Ising model on the pyrochlore lattice, with J₁, J₂, J₃, J₄, J₅ and h

The infinite pyrochlore lattice has sites (0,0,0), (1,1,0), (1,0,1), (0,1,1), repeated with periods (2,2,0), (2,0,2) and (0,2,2), with metric R² = x² + y² + z². Each site has a spin σ = ±1, and H = Σ J σᵢσⱼ − Σ h σᵢ, counting each pair once, with couplings labelled by symmetry class.

class | R² | example | pairs per site
1 | 2 | (0,0,0) to (1,1,0) | 3
2 | 6 | (0,0,0) to (2,−1,1) | 6
3 | 8 | (0,0,0) to (−2,2,0), no site at its midpoint | 3
4 | 10 | (0,0,0) to (−3,1,0) | 6
5 | 14 | (0,0,0) to (3,2,1) | 12

Bound the ground-state energy per site, E₀, for (J₁, J₂, J₃, J₄, J₅, h) = (3, −1, −2, −1, −1, 4), (8, 2, 1, −2, −1, 3), (−4, 1, 1, −1, 1, 7) and (−5, 1, 2, 1, 2, 33).

With spatial averages M = ⟨σ⟩ and C = ⟨σᵢσⱼ⟩, the energy per site is E = 3J₁C₁ + 6J₂C₂ + 3J₃C₃ + 6J₄C₄ + 12J₅C₅ − hM. An inequality that holds in every state of a small cluster can be averaged over all the cluster's symmetry images. That makes it a linear constraint on these moments in any configuration, periodic or not. Below, a, b, c, … are the values on a cluster's sites, in order, and brackets give the classes of their pairs. Each step adds a constraint that the last optimum violates, and minimizes E again. The steps were picked from a wider search, with the final certificate known.

For (3, −1, −2, −1, −1, 4), E = −4M + 9C₁ − 6C₂ − 6C₃ − 6C₄ − 12C₅. Term by term, E ≥ −43 at the moments (M, C₁, C₂, C₃, C₄, C₅) = (1, −1, 1, 1, 1, 1).
On the pair a (0,0,0), b (1,1,0) [in class 1], L₁ = ⟨(1−a)(1−b)⟩ = 1 − 2M + C₁ ≥ 0. It was −2 at the last optimum; now linear programming gives E ≥ −39 at (0, −1, 1, 1, 1, 1).
On the triangle a (0,0,0), b (1,1,0), c (2,−1,1) [ab in class 1; ac, bc in 2], ⟨(a+b−c)²⟩ = 3 + 2C₁ − 4C₂ ≥ 1, as the sum is odd, so L₂ = 1 + C₁ − 2C₂ ≥ 0. It was −2; now E ≥ −33 at (0, −1, 0, 1, 1, 1).
On (4,0,0), (2,2,0), (1,0,1) [bc in 2; ab in 3; ac in 4], (b+c−a)² ≥ 1 gives L₃ = 1 + C₂ − C₃ − C₄ ≥ 0. It was −1; now E ≥ −27 at (0, −1, 0, 1, 0, 1).
On (3,0,−1), (0,0,0), (2,3,1) [ab in 4; ac, bc in 5], (a+b−c)² ≥ 1 gives L₄ = 1 + C₄ − 2C₅ ≥ 0. It was −1, but (0, −1, 0, 0, 1, 1) still reaches −27.
On (0,2,−2), (0,0,0), (−3,1,0) [ab in 3; bc in 4; ac in 5], (a+b−c)² ≥ 1 gives L₅ = 1 + C₃ − C₄ − C₅ ≥ 0. It was −1; now E ≥ −25 at (1, 1, 1, 1, 1, 1).
The certificate is E + 25 = 2L₁ + 7L₂ + 8L₃ + 4L₄ + 2L₅ + 2(1 − C₅), in which no term is negative. From above, a search of periodic cells suggests σ = +1 everywhere. Per cell 0 of 12, 0 of 24, 0 of 12, 0 of 24 and 0 of 48 pairs are antiparallel, which matches the optimum, so E₀ = −25.
Relative to the ordering energy (a uniformly random configuration’s energy minus this one’s), 25, the gap went 72%, 56%, 32%, 8.0%, 8.0%, 0, and dropping one constraint reopens it to 14% (L₁), 56% (L₂), 32% (L₃), 8.0% (L₄) or 8.0% (L₅). For general couplings the multipliers are h/2 on L₁, (6J₁ − h)/2 on L₂, 6J₁ + 6J₂ − h on L₃, 12J₁ + 12J₂ + 3J₃ + 6J₄ − 2h on L₄, 6J₁ + 6J₂ + 3J₃ − h on L₅ and 5h − 30J₁ − 30J₂ − 9J₃ − 12J₄ − 12J₅ on (1 − C₅). Varying h alone, the proof holds for 18/5 ≤ h ≤ 6.

For (8, 2, 1, −2, −1, 3), E = −3M + 24C₁ + 12C₂ + 3C₃ − 12C₄ − 12C₅. With L₁ to L₅, E ≥ −231/5 at (0, −1, −1, −1/5, 1/5, 3/5).
On (0,0,0), (1,1,0), (1,0,1) [all pairs in class 1], (a+b+c)² ≥ 1 gives L₆ = 1 + 3C₁ ≥ 0. It was −2; now E ≥ −156/5 at (1/3, −1/3, −1, −1/5, 1/5, 3/5).
On the regular hexagon a (1,1,0), b (2,2,0), c (1,0,1), d (3,2,1), e (2,0,2), f (3,1,2), add these lines, whose means follow the arrows:
  −(a + b + c + d + e + f) → −6M
  ab + ac + bd + ce + df + ef → 6C₁
  ad + ae + bc + bf + cf + de → 6C₂
  af + be + cd → 3C₃
Over 2⁶ states the least sum is −3, so L₇ = 1 − 2M + 2C₁ + 2C₂ + C₃ ≥ 0. It was −38/15; now E ≥ −137/5 at (−14/15, −1/3, −1, −1/5, 1/5, 3/5).
On a (1,1,0), b (2,2,0), c (1,0,1), d (3,2,1), e (2,0,2), f (3,1,2), g (0,3,3), add:
  ab + ac + bd + ce + df + ef → 6C₁
  ad + ae + bc + bf + cf + de → 6C₂
  af + be + cd → 3C₃
  −(ag + bg + cg + dg + eg + fg) → −6C₅
Over 2⁷ states the least sum is −3, so L₈ = 1 + 2C₁ + 2C₂ + C₃ − 2C₅ ≥ 0. It was −46/15; now E ≥ −22 at (1/3, −1/3, 1/15, 1/5, 13/15, 1/3).
On a (4,0,0), b (1,1,0), c (2,2,0), d (1,0,1), e (4,1,1) [ae, bc, bd in 1; cd, ce in 2; ac in 3; ab, ad, be, de in 4], ⟨(b+c+d−a−e)²⟩ = 5 + 6C₁ − 2C₃ − 8C₄ ≥ 1, so L₉ = 2 + 3C₁ − C₃ − 4C₄ ≥ 0. It was −8/3; now E ≥ −14 at (1/3, −1/3, −1/5, 11/15, 1/15, 1/3).
On a (0,0,0), b (1,0,1), c (0,1,1), d (3,2,1), e (2,3,1), f (3,1,2), g (1,3,2), add:
  ab + ac + bc + de + df + eg → 6C₁
  dg + ef − (bf + cg) → 0, in class 2
  fg − (bd + ce) → −C₃
  −(be + bg + cd + cf) → −4C₄
  −(ad + ae + af + ag) → −4C₅
Over 2⁷ states the least sum is −3, so L₁₀ = 3 + 6C₁ − C₃ − 4C₄ − 4C₅ ≥ 0. It was −4/3; now E ≥ −13 at (0, −1/3, −2/5, 7/15, 2/15, 0).
The certificate is E + 13 = (1/4)L₆ + (3/2)L₇ + (9/2)L₈ + (9/4)L₉ + (3/4)L₁₀. Take σ = −1 only at (0,0,0), (1,5,0), (1,0,1), (3,2,1), (2,3,1), (0,5,1), (0,2,2), (1,3,2), with periods (2,0,2), (2,4,−2), (−2,4,2) (16-site cell). Per cell 32 of 48, 48 of 96, 32 of 48, 32 of 96 and 96 of 192 pairs are antiparallel, and the moments are (0, −1/3, 0, −1/3, 1/3, 0), so E₀ = −13.
Relative to the ordering energy, 13, the gap went 255%, 140%, 111%, 69%, 7.7%, 0, and dropping one constraint reopens it to 3.8% (L₆), 7.7% (L₇), 73% (L₈), 43% (L₉) or 7.7% (L₁₀). The simpler choice of σ = −1 only where z ≡ 0 mod 3 (12-site cell) has moments (1/3, 1/9, −1/3, 1/9, 5/9, 1/9), so the certificate's nonzero terms are L₆ = 4/3, L₈ = 4/9 and L₁₀ = 8/9, and it lies (1/4)·(4/3) + (9/2)·(4/9) + (3/4)·(8/9) = 3 above the lower bound.

For (−4, 1, 1, −1, 1, 7), E = −7M − 12C₁ + 6C₂ + 3C₃ − 6C₄ + 12C₅. With L₁ to L₁₀, E ≥ −40 at (1, 1, −1/3, −1/3, 1, −1).
On (0,0,0), (3,2,1) [in class 5], L₁₁ = ⟨(1−a)(1−b)⟩ = 1 − 2M + C₅ ≥ 0. It was −2; now E ≥ −39 at (0, 1, −1, −1, 1, −1).
On (3,−1,0), (0,0,0), (0,1,1) [bc in 1; ab in 4; ac in 5], (a−b+c)² ≥ 1 gives L₁₂ = 1 − C₁ − C₄ + C₅ ≥ 0. It was −2; now E ≥ −27 at (0, 1, −1, −1, −1, −1).
On (−1,−1,0), (0,0,0), (1,0,1) [ab, bc in 1; ac in 2], (a−b+c)² ≥ 1 gives L₁₃ = 1 − 2C₁ + C₂ ≥ 0. It was −2; now E ≥ −19 at (0, 1/3, −1/3, −1, −1/3, −1).
On (0,0,0), (−2,2,0), (−2,0,2) [all pairs in class 3], (a+b+c)² ≥ 1 gives L₁₄ = 1 + 3C₃ ≥ 0. It was −2; now E ≥ −53/3 at (0, 2/9, −5/9, −1/3, −2/9, −1).
On (3,1,−2), (0,0,0), (2,3,1) [all pairs in class 5], (a+b+c)² ≥ 1 gives L₁₅ = 1 + 3C₅ ≥ 0. It was −2; now E ≥ −46/3 at (1/3, 1/3, −1/3, −1/3, 1/3, −1/3).
On the tetrahedron a (0,0,0), b (2,3,1), c (3,1,2), d (1,2,3) [bc, bd, cd in 2; ab, ac, ad in 5], ⟨(a+b+c+d−1)²⟩ = 5 − 8M + 6C₂ + 6C₅ ≥ 1, so L₁₆ = 2 − 4M + 3C₂ + 3C₅ ≥ 0. It was −4/3; now E ≥ −14 at (1/3, 5/9, 1/9, −1/3, 1/9, −1/3).
On a (0,0,0), b (1,1,0), c (1,0,1), d (3,2,1), e (2,3,1), f (3,1,2), g (2,1,3), add:
  −(ab + ac + de + fg) − 2df → −6C₁
  dg + ef − (bd + cf) → 0, in class 2
  bf + cd → 2C₃
  −(bg + ce) → −2C₄
  ae + ag → 2C₅
Over 2⁷ states the least sum is −4, so L₁₇ = 2 − 3C₁ + C₃ − C₄ + C₅ ≥ 0. It was −4/9; now E ≥ −13 at (0, 1/3, −1/3, −1/3, 1/3, −1/3).
The certificate is E + 13 = (15/4)L₁₂ + (3/4)L₁₃ + (1/4)L₁₄ + (1/4)L₁₅ + (7/4)L₁₆ + (9/4)L₁₇. Take σ = −1 only where y ≡ 0, 3 mod 4 (8-site cell). Per cell 8 of 24, 32 of 48, 16 of 24, 16 of 48 and 64 of 96 pairs are antiparallel, which matches the optimum, so E₀ = −13.
Relative to the ordering energy, 13, the gap went 208%, 200%, 108%, 46%, 36%, 18%, 7.7%, 0, and dropping one constraint reopens it to 9.1% (L₁₂), 3.8% (L₁₃), 1.5% (L₁₄), 3.8% (L₁₅), 18% (L₁₆) or 7.7% (L₁₇). As C₄ = 1/3 − (3/2)L₁₂ − (1/6)L₁₄ + (1/3)L₁₅ + (1/2)L₁₇, any configuration within ε of E₀ has 1/3 − (2/3)ε ≤ C₄ ≤ 1/3 + (4/3)ε.

For (−5, 1, 2, 1, 2, 33), E = −33M − 15C₁ + 6C₂ + 6C₃ + 6C₄ + 24C₅. With L₁ to L₁₇, E ≥ −106/3 at (1/3, 7/9, 5/9, −1/3, −1, −1/3).
On a (3,1,−2), b (0,3,−1), c (0,0,0), d (1,0,1), e (3,2,1), add:
  −2(a + b + c + d + e) → −10M
  cd → C₁
  de → C₃
  ae + bc → 2C₄
  ab + ac + ad + bd + be + ce → 6C₅
Over 2⁵ states the least sum is −4, so L₁₈ = 4 − 10M + C₁ + C₃ + 2C₄ + 6C₅ ≥ 0. It was −26/9; now E ≥ −129/5 at (2/45, 7/9, 5/9, −1/3, −1, −1/3).
On a (3,−1,0), b (0,0,0), c (1,1,0), d (3,−2,1), e (0,−2,2), f (2,1,3), add:
  −3(a + b + c + d) − 5(e + f) → −22M
  ad + bc → 2C₁
  2be + ac → 3C₃
  2(cf + de) + ab → 5C₄
  3ef + 2(ae + af + bf + ce + df) + bd + cd → 15C₅
Over 2⁶ states the least sum is −9, so L₁₉ = 9 − 22M + 2C₁ + 3C₃ + 5C₄ + 15C₅ ≥ 0. It was −64/45; now E ≥ −24 at (9/19, 1, 1, 3/19, −13/19, 3/19).
On (0,0,0), (−3,1,0) [in class 4], L₂₀ = ⟨(1−a)(1−b)⟩ = 1 − 2M + C₄ ≥ 0. It was −12/19, but (1/3, 1, 1, 1, −1/3, −1/3) still reaches −24.
On a (0,−1,−1), b (0,0,0), c (−2,2,0), d (1,0,1) [ab, bd in 1; ad in 2; bc in 3; ac, cd in 5], ⟨(a−b+c+d−1)²⟩ = 5 − 4M − 4C₁ + 2C₂ − 2C₃ + 4C₅ ≥ 1, so L₂₁ = 2 − 2M − 2C₁ + C₂ − C₃ + 2C₅ ≥ 0. It was −4/3; now E ≥ −738/31 at (3/31, 27/31, 23/31, 13/93, −25/31, −1/3).
On a (2,0,−2), b (0,2,−2), c (3,0,−1), d (0,3,−1), e (0,0,0), f (1,1,0), g (1,0,1), k (0,1,1), l (3,2,1), m (2,3,1), add:
  3f − 3(a + b + c + d + e + g + k + l + m) → −24M
  eg + ek + gk − (ef + fg + fk) → 0, in class 1
  −(af + bf + cf + df + fl + fm) → −6C₂
  ae + be + cg + dk + gl + km → 6C₃
  ag + bk + ce + de + gm + kl → 6C₄
  2(ad + al + bc + bm + cm + dl) + ak + bg + ck + dg + el + em → 18C₅
Over 2¹⁰ states the least sum is −12, so L₂₂ = 2 − 4M − C₂ + C₃ + C₄ + 3C₅ ≥ 0. It was −74/93; now E ≥ −537/23 at (10/23, 13/23, 3/23, −1/23, 4/23, −2/23).
The certificate is E + 537/23 = (303/46)L₁₃ + (33/23)L₁₇ + (6/23)L₁₈ + (57/46)L₁₉ + (3/23)L₂₁ + (33/46)L₂₂. Take σ = −1 only where 5x − z ≡ 0, 1, 4, 5, 19, 20, 23 mod 24 (48-site cell). Per cell 36 of 144, 136 of 288, 76 of 144, 104 of 288 and 320 of 576 pairs are antiparallel, and the moments are (5/12, 1/2, 1/18, −1/18, 5/18, −1/9), so −537/23 ≤ E₀ ≤ −89/4. The gap, (303/46)·(1/18) + (33/23)·(1/18) + (6/23)·(1/6) + (57/46)·(7/18) + (3/23)·(1/18) + (33/46)·(1/6) = 101/92, comes from L₁₃ = 1/18, L₁₇ = 1/18, L₁₈ = 1/6, L₁₉ = 7/18, L₂₁ = 1/18 and L₂₂ = 1/6. The search did not close it.
Relative to the ordering energy, 89/4, the gap went 59%, 16%, 7.9%, 7.9%, 7.0%, 4.9%, and dropping one constraint widens it to 25% (L₁₃), 7.2% (L₁₇), 5.0% (L₁₈), 7.0% (L₁₉), 5.2% (L₂₁) or 7.0% (L₂₂). The simpler choice of σ = −1 only where z ≡ 0, 1 mod 5 (20-site cell) has moments (1/5, 7/15, −1/15, −1/15, 1/5, −1/3), so the certificate's nonzero terms are L₁₈ = 4/5, L₁₉ = 4/3 and L₂₂ = 2/5, and it lies (6/23)·(4/5) + (57/46)·(4/3) + (33/46)·(2/5) = 247/115 above the lower bound.

The searches whose results were kept took 3 s.